A pentagon in the magnetic field B = 0.4

The vertices are (0, 0), (7, 0), (9, 4), (2, 9) and (0, 6). Bound the lowest eigenvalue λ₁ of the continuum (−i∇ − A)², with curl A = B and hard walls.

Bounds, including that on |A|, are rounded outwards (lower ones down, upper ones up). Percentages come from the printed bounds.

The flux is 0.4×56.5/2π = 3.60 quanta. Take A = B(−0.5y + 2, 0.5x − 1.8).

corner | A/B | squared
(0, 0) | (2, −1.8) | 7.24
(7, 0) | (2, 1.7) | 6.89
(9, 4) | (0, 2.7) | 7.29
(2, 9) | (−2.5, −0.8) | 6.89
(0, 6) | (−1, −1.8) | 4.24

So |A| ≤ 2.7B, and by the triangle inequality no √λₙ moves faster than 2.7 per unit of B. If the bound so carried for level n exceeds Ritz value n − 1, Lehmann–Goerisch restores tight lower bounds below n. Each step thus spends at least one level. At B = 0, where Lehmann–Goerisch starts the chain from Liu's bound on a higher level, 0.35457 ≤ λ₁ ≤ 0.35458. Each row carries one bound to the next field, checks it against the Ritz value below it, and encloses λ₁ there.

at the old B | new B | carried bound | Ritz | λ₁
λ₂₄ ≥ 6.409 | 0.002 | (√6.409 − 0.0054)² ≥ 6.381 | λ₂₃ ≤ 6.261 | 0.3545 to 0.3546
λ₂₃ ≥ 6.112 | 0.004 | (√6.112 − 0.0054)² ≥ 6.085 | λ₂₂ ≤ 5.932 | 0.3545 to 0.3546
λ₂₁ ≥ 5.778 | 0.016 | (√5.778 − 0.0324)² ≥ 5.623 | λ₂₀ ≤ 5.491 | 0.3548 to 0.3549
λ₂₀ ≥ 5.442 | 0.018 | (√5.442 − 0.0054)² ≥ 5.416 | λ₁₉ ≤ 5.231 | 0.3548 to 0.3549
λ₁₈ ≥ 5.060 | 0.034 | (√5.060 − 0.0432)² ≥ 4.867 | λ₁₇ ≤ 4.771 | 0.3556 to 0.3557
λ₁₇ ≥ 4.724 | 0.05 | (√4.724 − 0.0432)² ≥ 4.538 | λ₁₆ ≤ 4.467 | 0.3567 to 0.3568
λ₁₆ ≥ 4.425 | 0.058 | (√4.425 − 0.0216)² ≥ 4.334 | λ₁₅ ≤ 4.297 | 0.3575 to 0.3576
λ₁₅ ≥ 4.257 | 0.084 | (√4.257 − 0.0702)² ≥ 3.972 | λ₁₄ ≤ 3.939 | 0.3608 to 0.3609
λ₁₄ ≥ 3.904 | 0.094 | (√3.904 − 0.027)² ≥ 3.798 | λ₁₃ ≤ 3.750 | 0.3624 to 0.3625
λ₁₃ ≥ 3.719 | 0.104 | (√3.719 − 0.027)² ≥ 3.615 | λ₁₂ ≤ 3.578 | 0.3641 to 0.3642
λ₁₂ ≥ 3.558 | 0.148 | (√3.558 − 0.1188)² ≥ 3.123 | λ₁₁ ≤ 3.104 | 0.3738 to 0.3739
λ₁₁ ≥ 3.081 | 0.152 | (√3.081 − 0.0108)² ≥ 3.043 | λ₁₀ ≤ 3.026 | 0.3749 to 0.3750
λ₁₀ ≥ 3.006 | 0.18 | (√3.006 − 0.0756)² ≥ 2.749 | λ₉ ≤ 2.720 | 0.3830 to 0.3831
λ₉ ≥ 2.710 | 0.21 | (√2.710 − 0.081)² ≥ 2.449 | λ₈ ≤ 2.440 | 0.3931 to 0.3932
λ₈ ≥ 2.419 | 0.248 | (√2.419 − 0.1026)² ≥ 2.110 | λ₇ ≤ 2.094 | 0.4079 to 0.4080
λ₇ ≥ 2.089 | 0.26 | (√2.089 − 0.0324)² ≥ 1.996 | λ₆ ≤ 1.986 | 0.4131 to 0.4132
λ₆ ≥ 1.976 | 0.32 | (√1.976 − 0.162)² ≥ 1.546 | λ₅ ≤ 1.534 | 0.4421 to 0.4422
λ₅ ≥ 1.529 | 0.336 | (√1.529 − 0.0432)² ≥ 1.424 | λ₄ ≤ 1.410 | 0.4507 to 0.4508
λ₄ ≥ 1.408 | 0.4 | (√1.408 − 0.1728)² ≥ 1.027 | λ₃ ≤ 1.010 | 0.488572 to 0.488576

After 19 steps with 486 quintic functions (5.3 s), 0.488572 ≤ λ₁ ≤ 0.488576, a width of 0.0030% of the magnetic shift, which is about 0.488576 − 0.35457 = 0.134006. Also 0.6960 ≤ λ₂ ≤ 0.6961 and 1.008 ≤ λ₃ ≤ 1.010. The Landau bound λ₁ ≥ B reaches 82% of λ₁, and the diamagnetic bound, which is the field-free 0.35457, reaches 73%. Uncertified, the field-free state has the position covariance C ≈ [2.00, −0.27; −0.27, 1.78], so its shift B² det C/tr C ≈ 0.148 in the best linear gauge is 1.10 times the true one.